A donor in a parabolic wire and a transverse magnetic field

The confinement has ω_x = 0.25 and ω_z = 0.25, and B = 0.25 lies along z. In effective atomic units and without spin, H = ½(p + A)² + 0.03125x² + 0.03125z² − 1/r, with A = (0, 0.25x, 0). Enclose E, the lowest level with even parity under (x, y) → (−x, −y) and even parity under z → −z, in the 3D continuum.

Bounds, including intermediate ones, are rounded outwards (lower ones down, upper ones up). Gaps and percentages come from the printed numbers.

Expanded, H = H₀ − 1/r with H₀ = ½p² + 0.0625x² + 0.03125z² + 0.25x p_y. Its normal modes have Ω⁴ − 0.125Ω² = 0, or Ω = 0 and 0.3536; Ω = 0.25 along z. So its spectrum in the sector starts at E₀ ≈ 0.3018.

By the diamagnetic inequality, 0.47(p + A)² − 1/r ≥ −0.5/0.94. The rest of H is at least 0.0621, so E ≥ −0.4699. Giving 0.245p² to the attraction puts its level n = 1 at −0.5/0.49. Then H₀ − 0.245p² has Ω⁴ − 0.06375Ω² = 0, or Ω = 0 and 0.2525; Ω = 0.1785 along z, so it's at least 0.2155. Together, E ≥ −0.8050. From above, the trial function e^(−λr) with nℓ, m = 1s, 0 has ⟨H⟩ = 0.5λ² − λ + 0.09375/λ², and λ = 1.1 gives E ≤ −0.4175.

To prove E ≥ ε, show that H − ε has no negative eigenvalue. For a share t of the kinetic energy, write H − ε = [t(p² + λ²)/2 − 1/r] + W. The bracket is diagonal in the Sturmians, which are Coulomb functions with the common exponent λ and ⟨1/r⟩ = 1. Its entries are tλn − 1, with n = radial nodes + ℓ + 1, so only the first few are negative. If W ≥ 0, then W ≥ WP(PWP)⁻¹PW for any projector P (Aronszajn), and with P on a few Sturmians that leaves a finite matrix. For one function φ, with w = ⟨s, Wφ⟩ on each Sturmian s, the determinant changes sign, so that one negative eigenvalue is lifted, if ⟨φ, Wφ⟩ + Σw²/(tλn − 1) < 0. Sturmians left out of a table have w = 0.

Take t = 0.49, λ = 1.2 and ε = −0.474. Then H₀ − 0.245p² has Ω⁴ − 0.06375Ω² = 0, or Ω = 0 and 0.25249; Ω = 0.17854 along z, so it's at least 0.21551. That is at least ε + tλ²/2 = −0.1212, so W ≥ 0. For the single Sturmian φ with nℓ, m = 1s, 0,
  Wφ = [0.612/r − 0.246 + 0.0625x² + 0.03125z² + 0.25x p_y]φ.
The table has each operator's element between s and φ at λ = 1. By scaling, w is their sum with the weights −0.246/1.2 = −0.205, 0.0625/1.2³ ≈ 0.0361690, 0.03125/1.2³ ≈ 0.0180845 and 0.25/1.2 ≈ 0.208333, plus 0.612 for s = φ.
s (nℓ, m) | overlap | x² | z² | x p_y | w | tλn − 1 | w²/(tλn − 1)
1s, 0 | 1 | 1 | 1 | 0 | 0.4613 | −0.412 | −0.5165
2s, 0 | −√2/2 | −3√2/2 | −3√2/2 | 0 | 0.02987 | 0.176 | 0.005069
3s, 0 | 0 | √3 | √3 | 0 | 0.09397 | 0.764 | 0.01156
3d, 2 | 0 | 3/2 | 0 | 1/2 | 0.1584 | 0.764 | 0.03284
3d, 0 | 0 | −√6/2 | √6 | 0 | 0 | 0.764 | 0
3d, −2 | 0 | 3/2 | 0 | −1/2 | −0.04991 | 0.764 | 0.0033
4s, 0 | 0 | −1/2 | −1/2 | 0 | −0.02713 | 1.352 | 5.4e-4
4d, 2 | 0 | −√6/4 | 0 | 0 | −0.02215 | 1.352 | 3.6e-4
4d, 0 | 0 | 1/2 | −1 | 0 | 0 | 1.352 | 0
4d, −2 | 0 | −√6/4 | 0 | 0 | −0.02215 | 1.352 | 3.6e-4
The last column and ⟨φ, Wφ⟩ = 0.4613 add up to −0.0012 < 0. That lifts the bracket's only negative entry, so E ≥ −0.474.

A mixture φ = Σ c·s does better, at t = 0.41, λ = 1.8 and ε = −0.442. Then H₀ − 0.205p² has Ω⁴ − 0.07375Ω² = 0, or Ω = 0 and 0.271570; Ω = 0.192029 along z, so it's at least 0.23179. That covers ε + tλ²/2 = 0.2222. With ⟨X⟩ for ⟨s, Xφ⟩ at λ = 1.8,
  w = ⟨s, Wφ⟩ = 1.062·n·c − 1.178⟨1⟩ + 0.0625⟨x²⟩ + 0.03125⟨z²⟩ + 0.25⟨x p_y⟩.
s (nℓ, m) | c | ⟨1⟩ | ⟨x²⟩ | ⟨z²⟩ | ⟨x p_y⟩ | w | tλn − 1 | w²/(tλn − 1)
1s, 0 | 4 | 2.615 | 1.050 | 1.050 | 0 | 1.266 | −0.262 | −6.117
2s, 0 | −1 | −2.6825 | −2.6552 | −2.6552 | 0 | 0.7871 | 0.476 | 1.302
3s, 0 | 0 | 0.6804 | 2.868 | 2.868 | 0 | −0.5326 | 1.214 | 0.2337
3d, 2 | 0 | 0 | 1.938 | 0 | 1.504 | 0.4971 | 1.214 | 0.2035
3d, −2 | 0 | 0 | 1.938 | 0 | −1.504 | −0.2549 | 1.214 | 0.05352
4s, 0 | 0 | 0 | −1.434 | −1.434 | 0 | −0.1344 | 1.952 | 0.0093
4d, 2 | 0 | 0 | −1.311 | 0 | −0.4811 | −0.2022 | 1.952 | 0.021
4d, −2 | 0 | 0 | −1.311 | 0 | 0.4811 | 0.03834 | 1.952 | 7.5e-4
5s, 0 | 0 | 0 | 0.2711 | 0.2711 | 0 | 0.02542 | 2.69 | 2.4e-4
5d, 2 | 0 | 0 | 0.2778 | 0 | 0 | 0.01736 | 2.69 | 1.1e-4
5d, −2 | 0 | 0 | 0.2778 | 0 | 0 | 0.01736 | 2.69 | 1.1e-4
Here Σ cw = 4.277 and the last column sums to −4.293. Their total is negative, so E ≥ −0.442.

Now P takes all Sturmians with n ≤ N. The upper bound is Rayleigh–Ritz's in the same shells, with its own λ, and both are checked in interval arithmetic.
N | functions | λ | t | lower | upper | gap/binding | seconds, given λ
1 | 1 | 1.7 | 0.47 | −0.461 | −0.417 | 0.060 | 0.01
2 | 2 | 1.7 | 0.457 | −0.4387 | −0.421 | 0.024 | 0.02
3 | 6 | 1.6 | 0.5 | −0.43587 | −0.4338 | 0.0028 | 0.01
5 | 19 | 1.6 | 0.5 | −0.435077 | −0.43490 | 2.4e-4 | 0.02
7 | 44 | 1.6 | 0.5 | −0.4350228 | −0.4350110 | 1.6e-5 | 0.03
10 | 110 | 1.6 | 0.49 | −0.43501749 | −0.43501679 | 9.5e-7 | 0.05
With E₀ ≈ 0.301776695, the binding energy obeys 0.73679348 ≤ E₀ − E ≤ 0.73679419, and relative gaps use its lower end. The earlier lower bounds fall short of the best upper one by 4.7% (diamagnetic inequality), 50% (shared kinetic energy), 5.3% (one-function projection) and 0.95% (mixture).

Perturbation theory from −1/2 adds 0.09375 at first order, and −0.03149 (ℓ = 0) and −13/512 (ℓ = 2) at second order. Its total, −0.4631, is below the best lower bound by 3.8% of the binding energy.

Keeping only the lowest angular momenta, at N = 7 and the same λ, with t searched afresh:
max ℓ | its weight in ψ at N = 10 (uncertified) | lower | upper
0 | 0.9892 | −0.4386 | −0.422
2 | 0.0105 | −0.43520 | −0.43456
4 | 2.5e-4 | −0.435037 | −0.434986

The best Ritz function's moments (uncertified), with the first trial's in brackets, are ⟨1/r⟩ ≈ 1.10 (1.10), ⟨x²⟩ ≈ 0.709 (0.826), ⟨y²⟩ ≈ 0.818 (0.826), ⟨z²⟩ ≈ 0.732 (0.826) and ⟨L_z⟩ ≈ 0.0126 (0).

Other levels, bounded the same way:
sector | level | lower | upper | level − E ≥ | ≤
even m, odd in z | 1 | 0.17769 | 0.17770 | 0.61270 | 0.61272
odd m, even in z | 1 | 0.00857 | 0.00859 | 0.44358 | 0.44361
odd m, odd in z | 1 | 0.33376 | 0.33388 | 0.76877 | 0.76890

Varying a factor on the confining frequencies:
factor | E₀ | binding at least | at most
0.3 | 0.1680 | 0.64813 | 0.64814
0.7 | 0.2401 | 0.69918 | 0.69921
1 | 0.3018 | 0.73679 | 0.73680
1.4 | 0.3901 | 0.78475 | 0.78479